Stability against breakup of d p p π⁻ μ⁻

Five point charges move in continuous three-dimensional space, with H = Σ pᵢ²/2mᵢ + Σᵢ<ⱼ qᵢqⱼ/rᵢⱼ and ħ = 1. Particles 1 to 5 are d, p, p, π⁻, μ⁻, with charges +1, +1, +1, −1, −1 and masses 17.75, 8.88, 8.88, 1.321, 1 in muon masses, so that energies are in muonic hartree. Only Coulomb forces act, and nothing decays. E is the bottom of the spectrum, at zero total momentum, with identical particles symmetric in space. Labels such as 14 name groups of particles. Is there a bound state, and by how much?

All bounds are rounded outwards (lower ones down, upper ones up). Percentages come from the printed numbers and, except the first trial function's, are rounded down.

By the HVZ theorem the continuum starts at the lowest breakup into two fragments. A trial energy proves binding only against lower bounds on those. A fragment with no attraction counts as 0, and a pair with attraction −g/r and ν = 1/mᵢ + 1/mⱼ has −g²/(2ν). Triples are bounded below by a verified local energy (Barta) or by their pairs, and quadruples by a splitting into triples or by H₂'s clamped-nuclei curve. Upper bounds come from Gaussians or from their own breakups. Rounded outwards:
14 (d π⁻): g = 1, ν = 1/17.75 + 1/1.321, energy [−0.61475, −0.61474]
15 (d μ⁻): g = 1, ν = 1/17.75 + 1, energy [−0.47334, −0.47333]
24 (p π⁻), 34: g = 1, ν = 1/8.88 + 1/1.321, energy [−0.57497, −0.57496]
25 (p μ⁻), 35: g = 1, ν = 1/8.88 + 1, energy [−0.44940, −0.44939]
124 (d p π⁻), 134: [−0.65855, −0.65654], at least 6.7% below its pair 14
125 (d p μ⁻), 135: [−0.51419, −0.51269], at least 8.3% below its pair 15
145 (d π⁻ μ⁻): [−0.61582, −0.61474], not shown to be below its pair 14
234 (p p π⁻): [−0.62927, −0.62737], at least 9.1% below its pair 24
235 (p p μ⁻): [−0.49590, −0.49438], at least 10% below its pair 25
245 (p π⁻ μ⁻), 345: [−0.57663, −0.57496], not shown to be below its pair 24
1234 (d p p π⁻): [−0.99637, −0.65654]
1235 (d p p μ⁻): [−0.79524, −0.51269]
1245 (d p π⁻ μ⁻), 1345: [−1.34413, −1.13904]
2345 (p p π⁻ μ⁻): [−1.29306, −1.09552]

The breakups, up to symmetry, are:
fragments | their charges | energy
1245 + 3 | 0, +1 | [−1.34413, −1.13904]
235 + 14 | +1, 0 | [−1.11065, −1.10912]
124 + 35 | +1, 0 | [−1.10795, −1.10593]
234 + 15 | +1, 0 | [−1.10261, −1.10070]
2345 + 1 | 0, +1 | [−1.29306, −1.09552]
125 + 34 | +1, 0 | [−1.08916, −1.08765]
1234 + 5 | +2, −1 | [−0.99637, −0.65654]
145 + 23 | −1, +2 | [−0.61582, −0.61474]
245 + 13 | −1, +2 | [−0.57663, −0.57496]
1235 + 4 | +2, −1 | [−0.79524, −0.51269]
123 + 45 | +3, −2 | 0
The threshold is in [−1.34413, −1.13904].

A first trial function is exp(−Σ aᵢⱼrᵢⱼ²), with a₁₄ = 0.43, a₁₅ = 0.0017, a₂₄ = a₃₄ = 0.0025, a₂₅ = a₃₅ = 0.095 and the rest zero. Its kinetic energy is (3/2)Σaν ≈ (3/2)(0.43 × 0.8133 + 0.0017 × 1.056 + 2 × 0.0025 × 0.8696 + 2 × 0.095 × 1.113) ≈ 0.851. Each ⟨1/r⟩ is √(8/(πΩ)), where Ω is the pair's resistance in a network of conductances aᵢⱼ: Ω₁₂ = Ω₁₃ = 156.0, Ω₁₄ = 2.319, Ω₁₅ = 153.4, Ω₂₃ = 20.51, Ω₂₄ = Ω₃₄ = 154.9, Ω₂₅ = Ω₃₅ = 10.36, Ω₄₅ = 152.3. The potential energy is 2 × 0.1278 − 1.048 − 0.1288 + 0.3524 − 2 × 0.1282 − 2 × 0.4958 + 0.1293 ≈ −1.688. The total, about −0.837, is 38% short of −1.34413.

Sums of such Gaussians, symmetrized and with every aᵢⱼ locally optimized as a random search adds terms, under a growing cap on their widths, give in ball arithmetic the upper bounds U. Margins are relative, and rounded down.
Gaussians | U | margin below −1.34413 | below −1.13904 (no proof) | seconds
1 | −0.923 | −31.4% | −19.0% | 0.3
4 | −1.055 | −21.6% | −7.38% | 0.7
12 | −1.162 | −13.6% | 2.01% | 2.0
35 | −1.21369 | −9.71% | 6.55% | 4.9
100 | −1.22673 | −8.74% | 7.69% | 12
300 | −1.22958 | −8.53% | 7.94% | 51

The best U is 0.091 below the fragments' own upper bound, but two upper bounds prove nothing. Binding stays unproved until 1245 + 3 and 2345 + 1 can be shown to lie above −1.22958. A separate splitting of H into triples gives E ≥ −2.0498, so the binding energy is at most 0.911.

In the last trial state (⟨1/r⟩ is rounded so as to raise the energy, and ⟨r⟩ is uncertified):
pairs | qᵢqⱼ | ⟨1/r⟩ | ⟨r⟩ | ⟨r⟩ of the pair alone
12, 13 | +1 | 0.49461 | 2.36 | –
14 | −1 | 0.87694 | 1.76 | 1.22
15 | −1 | 0.72204 | 2.03 | 1.58
23 | +1 | 0.44213 | 2.66 | –
24, 34 | −1 | 0.73862 | 2.06 | 1.30
25, 35 | −1 | 0.66961 | 2.19 | 1.67
45 | +1 | 0.52496 | 2.44 | –